Temple's bound for H₁₀⁹⁺ as a staggered square dumbbell

Nucleus 1 (charge 1) is at (0,0,1.5); nucleus 2 (charge 1) is at (0,0,−1.5); nuclei 3–6 (charge 1) are at height z = 3, 2.1 from the z axis, at azimuths 0°, 90°, 180° and 270°; nuclei 7–10 (charge 1) are at height z = −3, 2.1 from the z axis, at azimuths 45°, 135°, 225° and 315°. They are held fixed. An electron in ℝ³, at distances r₁, …, r₁₀ from them, has H = −½Δ − 1/r₁ − … − 1/r₁₀ in atomic units. We enclose its ground energy E from a trial function's mean ⟨H⟩ and variance σ².

Bounds are rounded outwards (lower ones down, upper ones up), and gaps come from the printed numbers. Each basis's ⟨H⟩ and Eckart's numerator are rounded up, and ρ and Eckart's denominator down.

The point group D₄d makes the sites within {1,2} and {3–10} equivalent. The distances, which the sums use unrounded, are
site | to 1,2 | to 3–10 | others' charge/distance, summed | ⟨H⟩ in its 1s orbital
1 | 3 | 2.58 (×4), 4.97 (×4) | 2.69 | −3.15
3 | 2.58, 4.97 | 2.97 (×2), 4.2, 6.21 (×2), 7.15 (×2) | 2.10 | −2.59

The ground state has no node, so the group leaves it unchanged, and all trial functions below are invariant too. If ρ is at most the next level of that symmetry, then ⟨(H−E)(H−ρ)⟩ ≥ 0, so E ≥ ⟨H⟩ − σ²/(ρ − ⟨H⟩) once ⟨H⟩ < ρ. Birman–Schwinger with N Sturmian shells on each of the 10 sites and a bounded tail certifies these floors under the first three such levels:
N | lowest | second | third | time
2 | −8.01 | −8.00 | −6.19 | 20 ms
4 | −4.10 | −3.95 | −3.22 | 20 ms
6 | −3.42 | −3.00 | −2.50 | 30 ms
8 | −3.28 | −2.76 | −2.32 | 60 ms
12 | −3.25 | −2.69 | −2.26 | 0.3 s
18 | −3.242 | −2.680 | −2.246 | 4.1 s
So take ρ = −2.68.

As a first trial function u, add up
e^(−0.1rᵢ²) + 10e^(−0.5rᵢ²) + 6e^(−3rᵢ²) for i = 1,2;
e^(−0.5rᵢ²) + e^(−3rᵢ²) for i = 3–10.
With T = −½Δ and V = T − H, normalized u has ⟨T⟩ = 0.496, ⟨V⟩ = 3.716, ‖Tu‖² = 0.926, 2⟨Tu,Vu⟩ = 5.095 and ⟨V²⟩ = 14.828. So ⟨H⟩ is in [−3.221, −3.220] and σ² = ‖Hu‖² − ⟨H⟩² ≈ 0.926 − 5.095 + 14.828 − 10.370, from unrounded integrals, is at most 0.289, which gives E ≥ −3.221 − 0.289/0.54 ≥ −3.76.

Now give each site Gaussians with exponents 0.025×2.5ʲ, j = 0–31 for s, 1–10 for p, 1–6 for d and 2–4 for f, and keep their combinations of that symmetry; the interval integrals take 19 s. Temple uses the Ritz vector, and Lehmann's bound is Temple's maximized over the basis, which grows in j or in angular momentum, whichever gives the smaller σ². The split is the percentage of σ² within 0.12 of a site, from 0.12 to 1.2, and beyond 1.2 (uncertified).
basis | size | ⟨H⟩ | σ² ≤ | split | Temple | Lehmann | its gap/(−E)
s, j≤3 | 8 | −3.186 | 0.339 | 40/53/7 | −3.86 | −3.75 | 17%
s, j≤6 | 14 | −3.232 | 0.226 | 84/14/2 | −3.65 | −3.55 | 9.8%
s, j≤10 | 22 | −3.2345 | 0.0553 | 78/13/9 | −3.335 | −3.321 | 2.7%
s, j≤15 | 32 | −3.2346 | 0.0169 | 29/43/28 | −3.266 | −3.257 | 0.69%
sp, j≤15 | 62 | −3.2389 | 0.00709 | 62/16/22 | −3.252 | −3.251 | 0.37%
sp, j≤20 | 72 | −3.23896 | 0.00326 | 18/35/47 | −3.2448 | −3.2435 | 0.14%
spd, j≤20 | 96 | −3.23966 | 0.000659 | 68/17/15 | −3.2409 | −3.2408 | 0.035%
spd, j≤25 | 106 | −3.239660 | 0.000270 | 21/42/37 | −3.24015 | −3.24004 | 0.012%
spdf, j≤25 | 121 | −3.239688 | 6.59×10⁻⁵ | 72/16/12 | −3.23981 | −3.23980 | 0.0035%
spdf, j≤31 | 133 | −3.2396882 | 2.38×10⁻⁵ | 22/43/35 | −3.239731 | −3.239718 | 0.00092%
In the last row Temple's bound is 2.38×10⁻⁵/0.560 ≈ 4.3×10⁻⁵ under ⟨H⟩, and beats the Sturmian floor −3.242.

Raising the top exponent from 6.1 to 238 divides σ² by 4.1 and lifts Temple's bound by 0.32, while the unrounded ⟨H⟩ moves by 0.002. A missing cusp costs variance in proportion to (charge × ψ)² at the site. The best ψ has |ψ| = 0.40 at {1,2} and |ψ| = 0.074 at {3–10}, which, counting every site, predicts shares of 88% and 12%; within 0.12 of the sites, the row s, j≤6 has 89% and 11%. In the row s, j≤15, Lehmann's vector cuts Temple's error, measured from −3.2396882, 1.5-fold although only 98% of it is the wanted state; 2% is the last row's second Ritz state, at −2.68.

Leaving out some of the 133 functions moves the two unrounded bounds as follows:
left out | ⟨H⟩ rises by | Lehmann falls by
j>10 | 6.5×10⁻⁶ | 0.068
exponents up to 0.0625 | 1.6×10⁻⁷ | 2.4×10⁻⁶
p | 0.00061 | 0.0027
d | 0.00035 | 0.0014
f | 2.7×10⁻⁵ | 0.00024
those on {1,2} | 0.053 | 0.11
those on {3–10} | 0.0088 | 0.0042

The second level's floor from N = 4, −3.95, is under E itself and can't serve as ρ. With ρ = −3 from N = 6, Temple's last gap would be 9.9×10⁻⁵ in place of 4.3×10⁻⁵. Ignoring symmetry, ρ couldn't exceed the first excited level, about −3.137 (uncertified), which would widen the gap at least 5.4-fold. Lehmann's method with two levels under ρ = −2.25 gives E ≥ −3.239705. Its floor for the second level of this symmetry, with the second Ritz value, puts that level in [−2.676933, −2.676859], which is [0.562755, 0.562846] above E. By Eckart's inequality, at most (⟨H⟩ − E)/(ρ − E) ≤ 1.7×10⁻⁵/0.559 ≤ 3.1×10⁻⁵ of the last Ritz vector's squared norm lies outside the true state. Altogether −3.239705 ≤ E ≤ −3.2396882.